A ground-state bootstrap for the O'Brien–Fendley chain

Each site n ∈ ℤ has a spin ½, with Pauli matrices Xₙ, Yₙ, Zₙ, and

H = Σₙ [−XₙXₙ₊₁ − Zₙ + 1.5 (ZₙXₙ₊₁Xₙ₊₂ + XₙXₙ₊₁Zₙ₊₂)].

Without a trial state, bound ⟨XₙXₙ₊₁⟩ and the energy per site, e, in every translation-invariant ground state.

Bounds are rounded outwards (lower ones down, upper ones up). Widths and percentages come from the printed bounds.

A ground state is stationary and no local operator A can lower its energy, so ⟨[H, A]⟩ = 0 and ⟨A†[H, A]⟩ ≥ 0. Here

[H, Xₙ] = 2i(−Yₙ + 1.5Xₙ₋₂Xₙ₋₁Yₙ + 1.5YₙXₙ₊₁Xₙ₊₂),
[H, Yₙ] = 2i(Xₙ − Xₙ₋₁Zₙ − ZₙXₙ₊₁ − 1.5Xₙ₋₂Xₙ₋₁Xₙ + 1.5Zₙ₋₂Xₙ₋₁Zₙ + 1.5Xₙ₋₁ZₙZₙ₊₁ + 1.5Zₙ₋₁ZₙXₙ₊₁ − 1.5XₙXₙ₊₁Xₙ₊₂ + 1.5ZₙXₙ₊₁Zₙ₊₂),
[H, Zₙ] = 2i(Xₙ₋₁Yₙ + YₙXₙ₊₁ − 1.5Zₙ₋₂Xₙ₋₁Yₙ − 1.5Xₙ₋₁YₙZₙ₊₁ − 1.5Zₙ₋₁YₙXₙ₊₁ − 1.5YₙXₙ₊₁Zₙ₊₂).

A semidefinite program over locally translation-invariant density matrices on four spins gives only ⟨XₙXₙ₊₁⟩ ≥ −1. Each line adds one equation, or the real part of one inequality, rescaled and with its strings translated to the origin. It was picked for its gain and brevity, from up to 12 violated ones tried at that step. Its value at the previous optimum and the program's new bound follow. Any last steps that gained almost nothing are left out.
- A = X₁ + iY₁: ⟨Z₁ + 4X₁X₂ − 3X₁X₂Z₃ − 3Z₁X₂X₃⟩ ≥ 1 (was −4.00), and now ⟨XₙXₙ₊₁⟩ ≥ −0.652.
- A = X₁Y₂: ⟨2Z₁ − 2X₁X₂ + 2Y₁Y₂ − 3Z₁Z₂ + 3X₁X₃ − 3Z₁Z₃ + 2X₁Z₂X₃ + 3X₁X₂X₃X₄ − 3X₁X₂Y₃Y₄ − 3X₁Z₂X₃Z₄⟩ = 0 (was 4.91), and now ⟨XₙXₙ₊₁⟩ ≥ −0.521.
- A = 2X₁ + 2iY₁ + X₁Z₂: ⟨10Z₁ + 68X₁X₂ + 8Y₁Y₂ + 8Z₁Z₂ − 57X₁X₂Z₃ − 12Y₁Y₂Z₃ − 51Z₁X₂X₃ − 12Z₁Y₂Y₃ + 12X₁X₂Z₄ − 12X₁X₂Z₃Z₄⟩ ≥ 16 (was 3.10), and now ⟨XₙXₙ₊₁⟩ ≥ −0.495.
- A = Y₁X₂: ⟨2Z₁ − 2X₁X₂ + 2Y₁Y₂ − 3Z₁Z₂ + 3X₁X₃ − 3Z₁Z₃ + 2X₁Z₂X₃ + 3X₁X₂X₃X₄ − 3Y₁Y₂X₃X₄ − 3Z₁X₂Z₃X₄⟩ = 0 (was 0.70), and now ⟨XₙXₙ₊₁⟩ ≥ −0.491.

Starting afresh from ⟨XₙXₙ₊₁⟩ ≤ 1:
- A = 3X₁ − iY₁: ⟨5Z₁ − 8X₁X₂ − 9X₁X₂Z₃ − 9Z₁X₂X₃⟩ ≥ −3 (was −8.00), and now ⟨XₙXₙ₊₁⟩ ≤ 0.902.
- A = Y₁X₂: ⟨2Z₁ − 2X₁X₂ + 2Y₁Y₂ − 3Z₁Z₂ + 3X₁X₃ − 3Z₁Z₃ + 2X₁Z₂X₃ + 3X₁X₂X₃X₄ − 3Y₁Y₂X₃X₄ − 3Z₁X₂Z₃X₄⟩ = 0 (was 2.55), and now ⟨XₙXₙ₊₁⟩ ≤ 0.867.

Starting afresh from e ≤ 2.744:
- A = X₁X₂ + 2iX₁Y₂ − Y₁Y₂: ⟨16Z₁ + 28X₁X₂ − 8Z₁Z₂ − 30X₁X₂Z₃ − 22Z₁X₂X₃ − 3X₁X₂Z₄ − 3Z₁X₃X₄ + 6X₁X₂Z₃Z₄ + 6Z₁X₂X₃Z₄ + 6Z₁Z₂X₃X₄⟩ ≥ 8 (was −63.83), and now e ≤ 0.517.
- A = Y₂ + 2Z₁Y₂: ⟨10Z₁ + 8X₁X₂ + 8Z₁Z₂ − 21X₁X₂Z₃ − 37Z₁X₂X₃ − 12Z₁X₂X₃Z₄ − 12Z₁Z₂X₃X₄⟩ ≥ 0 (was −30.21), and now e ≤ 0.080.
- A = Z₂ − iX₁Y₂: ⟨8Z₁ + 4X₁X₂ − 2X₁X₃ − 9X₁X₂Z₃ − 6Z₁X₂X₃ + 3X₁X₃Z₄⟩ ≥ 2 (was −2.88), and now e ≤ −0.032.

The state may be averaged over complex conjugation and over the Pauli strings that commute with H, which settles many equations. With the remaining ones that fit the window (for single strings A within it), and the inequalities of all A on k adjacent spins, the bounds are as follows. Widths are those of e, relative to the estimate |e| ≈ 1.66441 from the trial state below.

spins | k | equations | ⟨XₙXₙ₊₁⟩ | e | width / |e| | time
3 | 1 | 0 | −0.712 to 0.921 | −3.001 to −0.267 | 164% | 0.07 s
4 | 2 | 2 | −0.472 to 0.829 | −2.252 to −0.451 | 108% | 0.1 s
5 | 3 | 10 | −0.416 to 0.732 | −1.842 to −0.850 | 60% | 0.6 s
6 | 3 | 46 | −0.379 to 0.693 | −1.7778 to −0.870 | 55% | 7 s

A matrix-product state of bond dimension 32 has ⟨XₙXₙ₊₁⟩ = 0.6202 and proves e ≤ −1.66441. On six spins:

conditions | ⟨XₙXₙ₊₁⟩
equations only | −0.635 to 0.706
equations, k = 1 | −0.407 to 0.706
equations, k = 2 | −0.396 to 0.706
equations, k = 3 | −0.379 to 0.693
e ≤ −1.66441 only | −0.400 to 0.734
equations, k = 3, e ≤ −1.66441 | −0.347 to 0.657

On six spins positivity alone gives e ≥ −1.7822, and commutators raise that to −1.7778, closing about 4% of its gap to −1.66441. Without a trial state, the best bounds are −0.379 ≤ ⟨XₙXₙ₊₁⟩ ≤ 0.693 and −1.7778 ≤ e ≤ −0.870. They come from the first table's row for six spins. The programs' certificates are not printed.